A massless particle in a hollow exponential well in one dimension: local-energy bounds for a nonlocal operator

In the continuum in one dimension (ħ = c = 1), H = |p| + V(r), where |p| = √(−∇²), r = |x| and V = −30r e^(−r). Bound the lowest level E for even parity and odd parity. Gaps are relative to the binding energy.

Bounds are rounded outwards (lower ones down, upper ones up). Gaps come from the printed numbers.

Dividing out x turns the odd sector into the radial problem in D = 3 dimensions, and the even one has D = 1. The kernel of |p| is negative off the diagonal, so Barta's inequality survives: E ≥ inf L, with L = V + (|p|ψ)/ψ, for any positive ψ. Take ψ = z^h Q(z), with z = a²/(a² + r²), h = (D + 1)/2 and a polynomial Q. Since z^h is the Poisson kernel, |p| acts on it by a derivative in a, and further derivatives give |p|z^(h+j) = z^h Tⱼ(z)/a, with T₀ = 2hz − 1 and Tⱼ₊₁ = Tⱼ + [Tⱼ/2 − (1 − z)(hTⱼ + zTⱼ′)]/(h + j). For each number of terms, a is chosen anew and linear programs choose Q, which is rounded to integers, and interval arithmetic proves each infimum. The tables show L at a few radii, the Ritz upper bound from the same functions, and the gap between the two bounds.

For even parity, D = 1, and the recursion starts with T₀ = −1 + 2z, T₁ = −1/2 − 2z + 4z², T₂ = −3/8 − 3z/4 − 3z² + 6z³ and T₃ = −5/16 − z/2 − z² − 4z³ + 8z⁴.
- a = 2 and Q = 1 give L = V + (−1 + 2z)/2 ≥ −10.8, tightest at r ≈ 1.0. This ψ has ⟨|p|⟩ = 1/4 and ⟨V⟩ ≈ −7.7142.
- a = 1 and Q = 13 − 12z give L = V + (−7 + 50z − 48z²)/Q ≥ −10.22, tightest at r ≈ 1.1.
- a = 1.5 and Q = 1 + 55z − 54z² give L = V + (−33 − 270z + 1528z² − 1296z³)/(6Q) ≥ −10.02, tightest at r ≈ 1.1.
- a = 2 and Q = 13 − 89z + 200z² − 123z³ give L = V + (−81 + 1848z − 13328z² + 27072z³ − 15744z⁴)/(32Q) ≥ −9.8, tightest at r ≈ 1.1.
- a = 1.2 and Q = 49 − 757z + 4515z² − 9381z³ + 8117z⁴ − 2539z⁵ give L ≥ −9.51, tightest at r ≈ 0.60, 1.3 and 2.6.
terms | L(0.2) | L(0.6) | L(1.2) | L(2.5) | L(6) | lower | upper | gap | lower bound's time
1 | −4.42 | −9.46 | −10.61 | −6.27 | −0.85 | −10.8 | −7.464 | 35% | 7 ms
2 | −7.17 | −8.97 | −10.17 | −6.25 | −0.89 | −10.22 | −8.478 | 18% | 0.1 s
3 | −7.92 | −9.08 | −9.96 | −6.46 | −2.25 | −10.02 | −9.268 | 8.0% | 0.2 s
4 | −8.33 | −8.90 | −9.78 | −9.37 | −0.47 | −9.8 | −9.369 | 4.6% | 0.3 s
6 | −8.608 | −9.510 | −9.501 | −9.472 | −1.018 | −9.51 | −9.4278 | 0.87% | 0.8 s
With up to eight terms Ritz reaches −9.4326, which leaves a gap of 0.82% of the binding energy, itself about 9.43.

For odd parity, D = 3, and the recursion starts with T₀ = −1 + 4z, T₁ = −1/4 − 2z + 6z², T₂ = −1/8 − z/2 − 3z² + 8z³ and T₃ = −5/64 − z/4 − 3z²/4 − 4z³ + 10z⁴.
- a = 1.5 and Q = 1 give L = V + (−2 + 8z)/3 ≥ −9.92, tightest at r ≈ 1.1. This ψ has ⟨|p|⟩ = 1 and ⟨V⟩ ≈ −9.4119.
- a = 1.2 and Q = 10 − 9z give L = V + (−155 + 1160z − 1080z²)/(24Q) ≥ −9.71, tightest at r ≈ 1.1.
- a = 0.8 and Q = 8 − 18z + 11z² give L = V + (−195 + 2500z − 5640z² + 3520z³)/(32Q) ≥ −9.58, tightest at r ≈ 1.2.
- a = 2 and Q = 17 − 98z + 187z² − 105z³ give L = V + (−491 + 12592z − 68496z² + 122624z³ − 67200z⁴)/(128Q) ≥ −9.33, tightest at r ≈ 1.1.
- a = 1.5 and Q = 29 − 267z + 913z² − 1244z³ + 691z⁴ − 120z⁵ give L ≥ −9.194, tightest at r ≈ 1.2 and 2.1.
terms | L(0.2) | L(0.6) | L(1.2) | L(3) | L(6) | lower | upper | gap | lower bound's time
1 | −2.96 | −8.25 | −9.88 | −4.61 | −0.96 | −9.92 | −8.411 | 17% | 6 ms
2 | −6.55 | −8.66 | −9.67 | −4.55 | −0.93 | −9.71 | −8.529 | 13% | 0.1 s
3 | −1.15 | −9.32 | −9.57 | −4.72 | −1.07 | −9.58 | −8.845 | 8.1% | 0.1 s
4 | −9.07 | −8.75 | −9.32 | −5.17 | −0.27 | −9.33 | −9.078 | 2.8% | 0.2 s
6 | −6.815 | −9.177 | −9.188 | −5.492 | −0.379 | −9.194 | −9.1314 | 0.69% | 0.6 s
With up to eight terms Ritz reaches −9.1335, which leaves a gap of 0.66% of the binding energy, itself about 9.13.

The step from even parity to odd parity is between 0.23 and 0.38.